Random isotopes in a harmonic rock-salt lattice: the zero-point energy

Atoms of mass 1 (A) and 2 (B) on an infinite rock-salt lattice of A and B atoms move in three dimensions. A spring along the unit vector d costs ½K(d·(x_i − x_j))², with K = 2 to first neighbours (3 springs per atom) and K = 1 to second neighbours (6 springs per atom). Independently, with probability 1/5, each B atom has its mass multiplied by 1/4.
Bound the quantum ground-state energy per atom, e, with ħ = 1.

Bounds and ranges, including those in percent, are rounded outwards (lower ends down, upper ends up). Gaps and other percentages come from the printed bounds.

Let ξ = 1 or 4 be the factor on a B atom's inverse mass, so that ξ_k = ⟨ξᵏ⟩ = 1.6, 4, 13.6, 52. With D the force-constant matrix in mass-weighted coordinates, e = ½ tr √D per atom. This is 3.52253 to 3.52325 if every ξ = 1, and 4.98161 to 4.98263 if every ξ = 4. It is jointly concave in the ξ's and, as a trace norm, jointly convex in their square roots. By Jensen's inequality, the uniform crystal with ξ = 1.6 gives e ≤ 3.9077, and that with ξ = 1.44 = ⟨√ξ⟩² gives e ≥ 3.8126. With Φ the force constants, D has the spectrum of D′ = √Φ M⁻¹ √Φ, which is linear in the ξ's. Raising one ξ lowers D′^(−1/2), and with it the slope of e in any other, so e is also concave in the probability. Two pure domains thus give e ≥ 4/5 × 3.52253 + 1/5 × 4.98161 ≥ 3.8143.

At most μ₀ = 3 modes per atom can have ω > 0. The moments μ_k = tr Dᵏ per atom are sums over closed walks on the atoms. Staying has the matrix weight Σ K ddᵀ/m, and stepping along a spring −K ddᵀ/m. Using one B atom j times brings a factor ξ_j:
μ₁ = 12 + 6ξ₁ = 21.6
μ₂ = 102 + 12ξ₁ + 24ξ₂ + (3/2)ξ₁² = 221.04
μ₃ = 915 + 144ξ₁ + 72ξ₂ + 96ξ₃ + 18ξ₁ξ₂ + (3/8)ξ₁³ = 2855.736
μ₄ = 17181/2 + 1632ξ₁ + 816ξ₂ + 60ξ₁² + 384ξ₃ + 24ξ₁ξ₂ + 384ξ₄ + 96ξ₁ξ₃ + (387/8)ξ₂² + (33/4)ξ₁²ξ₂ + (9/32)ξ₁⁴ = 42912.5832

Now 2e sums ω over the modes, and μ_k sums ω²ᵏ. By Hölder's inequality, e ≤ ½√(μ₀μ₁) ≤ 4.0250 and e ≥ ½√(μ₁³/μ₂) ≥ 3.3760. Polynomials that are nonnegative for ω ≥ 0 and have no odd power beyond ω, summed over the modes, do better:
(ω − 2)²(ω − 4)²(ω² + 12ω + 44) = ω⁶ − 48ω⁴ + 1200ω² − 3456ω + 2816 ≥ 0, so 6912e ≤ 2816μ₀ + 1200μ₁ − 48μ₂ + μ₃, or e ≤ 3.8504.
ω(ω − 3)²(ω − 4)²(61ω³ + 854ω² + 4309ω + 8232) = 61ω⁸ − 3194ω⁶ + 64621ω⁴ − 762480ω² + 1185408ω ≥ 0, so 2370816e ≥ 762480μ₁ − 64621μ₂ + 3194μ₃ − 61μ₄, or e ≥ 3.6651.

Such polynomials with n double roots need the moments up to μ_2n, and the best roots are Gauss nodes. The moments are exact, from an expansion in the fluctuations of ξ with the listed number of terms.
n | μ_2n/μ_(2n−1) | terms | e ≥ | e ≤ | gap/upper bound | seconds from n − 1 to n
2 | 15.0 | 11676 | 3.702 | 3.849 | 3.8% | 0.03
3 | 17.5 | 154212 | 3.782 | 3.824 | 1.1% | 0.4
4 | 18.6 | 1903536 | 3.8016 | 3.8192 | 0.46% | 6
The moments haven't caught up with the lower bound from uniform crystals, and 3.8143 ≤ e ≤ 3.8192.

The random mixture lies at most 0.13% above two pure domains. At other probabilities, with n = 3 or the domains for the lower bound:
probability | μ₁ | μ₂ | e ≥ | e ≤ | excess over domains
0.1 | 19.8 | 180.135 | 3.6684 (domains) | 3.6769 | at most 0.24%
0.25 | 22.5 | 241.59375 | 3.8873 (domains) | 3.8967 | at most 0.25%
0.5 | 27 | 345.375 | 4.2520 (domains) | 4.2626 | at most 0.25%
0.75 | 31.5 | 450.84375 | 4.6168 (domains) | 4.6266 | at most 0.22%
0.9 | 34.2 | 514.935 | 4.8357 (domains) | 4.8440 | at most 0.18%